Is Seidl's plan optimal for four particles with a Lorentzian repulsion?

On a continuous line, the unit cells from x = 0 to 7 have constant densities ρ = A 0.15, B 0.2, C 0.35, D 0.55, E 0.85, F 0.95, G 0.95. Pairs at distance d repel with w = 6.25/(d² + 6.25). V is the least mean repulsion of any plan, a joint distribution of the 4 positions with density ρ.

Bounds on V are rounded outwards (lower ones down, upper ones up), and percentages come from the printed numbers. Numbers after “at least” are rounded down, and those after “within” up.

With ∫xρ = 18.4 and ∫x²ρ ≈ 95.833, the mean d² of a pair is at most about (2/3)(95.833 − 338.56/4) = 7.462, which would need a fixed centre of mass. As w is falling and convex in d², V ≥ 2.734.

The running totals of ρ are 0.15, 0.35, 0.7, 1.25, 2.1, 3.05, 4. Seidl's plan puts particles where they reach t, t + 1, t + 2 and t + 3, for t uniform in (0, 1), moving linearly through
t | positions | repulsion, at the unrounded positions
0 | 0, 3.55, 4.88, 5.95 | 2.834
0.05 | 0.33, 3.64, 4.94, 6 | 2.916
0.1 | 0.67, 3.73, 5, 6.05 | 3.007
0.15 | 1, 3.82, 5.05, 6.11 | 3.107
0.25 | 1.5, 4, 5.16, 6.21 | 3.272
0.35 | 2, 4.12, 5.26, 6.32 | 3.443
0.7 | 3, 4.53, 5.63, 6.68 | 3.778
1 | 3.55, 4.88, 5.95, 7 | 3.919
Integrating over t gives V ≤ 3.515065. The plan would be optimal if w were convex in d, but w is concave below d ≈ 1.44. The tangent at d = 2.5 stays under w down to 0, and using it on that stretch makes w convex and gives V ≥ 3.377627. The two differ because neighbours come within 1.06.

A plan on cell centres becomes a continuous one, with the same distances, when all particles slide together across their cells. This one gives V ≤ 3.564:
probability | cells | d | repulsion, rounded
0.05 | ADFF | 3, 5, 5, 2, 2, 0 | 0.410 + 0.200 + 0.200 + 0.610 + 0.610 + 1.000 = 3.030
0.1 | AEEG | 4, 4, 6, 0, 2, 2 | 0.281 + 0.281 + 0.148 + 1.000 + 0.610 + 0.610 = 2.930
0.2 | BEFG | 3, 4, 5, 1, 2, 1 | 0.410 + 0.281 + 0.200 + 0.862 + 0.610 + 0.862 = 3.225
0.35 | CEFG | 2, 3, 4, 1, 2, 1 | 0.610 + 0.410 + 0.281 + 0.862 + 0.610 + 0.862 = 3.635
0.2 | DDFG | 0, 2, 3, 2, 3, 1 | 1.000 + 0.610 + 0.410 + 0.610 + 0.410 + 0.862 = 3.902
0.1 | DEFG | 1, 2, 3, 1, 2, 1 | 0.862 + 0.610 + 0.410 + 0.862 + 0.610 + 0.862 = 4.216

For a lower bound, take any plan and round each coordinate up or down at random, independently and without bias, to a mesh of spacing h. That adds a variance of h²/6 on average, so if w″ ≤ κ the repulsion rises by at most κh²/6 for each pair, or κh² in all. Here w″ peaks at d² = 6.25, and κ = 0.08 suffices. Whatever the plan, each cell's weight goes equally to its ends, giving node occupations m. So for any potential u on the nodes, the rounded plan costs at least the mesh bound, Σmu + min(repulsion − Σu), minimized over all their configurations. For h = 1, with an optimal u rounded:
x = 0, 1, 2, 3, 4, 5, 6, 7: m = 0.075, 0.175, 0.275, 0.45, 0.7, 0.9, 0.95, 0.475; u = 0, 0.262, 0.624, 1.134, 1.638, 1.766, 1.571, 1.066
Rounded down, Σmu is 5.4625 and the minimum is −2.0130, with particles at 2, 4, 6 and 6.

Finer meshes, with upper bounds from sliding plans across cells of side h (the best of which stands for V in gap/V), give
h | nodes | mesh bound | κh², rounded up | V ≥ | V ≤ | gap/V | time
1 | 8 | 3.449 | 0.080 | 3.369 | 3.564 | 5.6% | 0.01 s
1/2 | 15 | 3.492 | 0.020 | 3.472 | 3.518 | 1.3% | 0.01 s
1/4 | 29 | 3.5009 | 0.0050 | 3.4959 | 3.5079 | 0.34% | 0.07 s
1/8 | 57 | 3.5031 | 0.0013 | 3.5018 | 3.5050 | 0.091% | 0.6 s
1/16 | 113 | 3.50378 | 0.00032 | 3.50346 | 3.50420 | 0.021% | 6 s

In the finest mesh plan, particles can coincide, and the centre of mass has variance 0.15, against 0.24 in Seidl's. A particle's mean distance to its nearest neighbour, by its cell, is (uncertified)
cell | A | B | C | D | E | F | G
Seidl's plan | 3.18 | 2.48 | 1.82 | 1.35 | 1.11 | 1.05 | 1.05
mesh plan | 3.29 | 2.57 | 2.06 | 1.06 | 0.86 | 0.73 | 1.09

The best of these bounds are 3.50346 ≤ V ≤ 3.50420, so Seidl's plan is too high by at least 0.31%. Changing the range in w = s/(d² + s), and taking the better of the mesh h = 1/8 and the bounds from Seidl's plan:
s | V ≥ | V ≤ | Seidl's plan | which is
1 | 1.4560 | 1.4561 | 1.4561 | optimal, as the tangent at d = 1 leaves w unchanged at all its distances
2.25 | 2.3092 | 2.3128 | 2.3128 | within 0.16%, but not proved optimal
16 | 4.4803 | 4.4822 | 4.5144 | too high by at least 0.71%
56.25 | 5.3773 | 5.3782 | 5.4083 | too high by at least 0.55%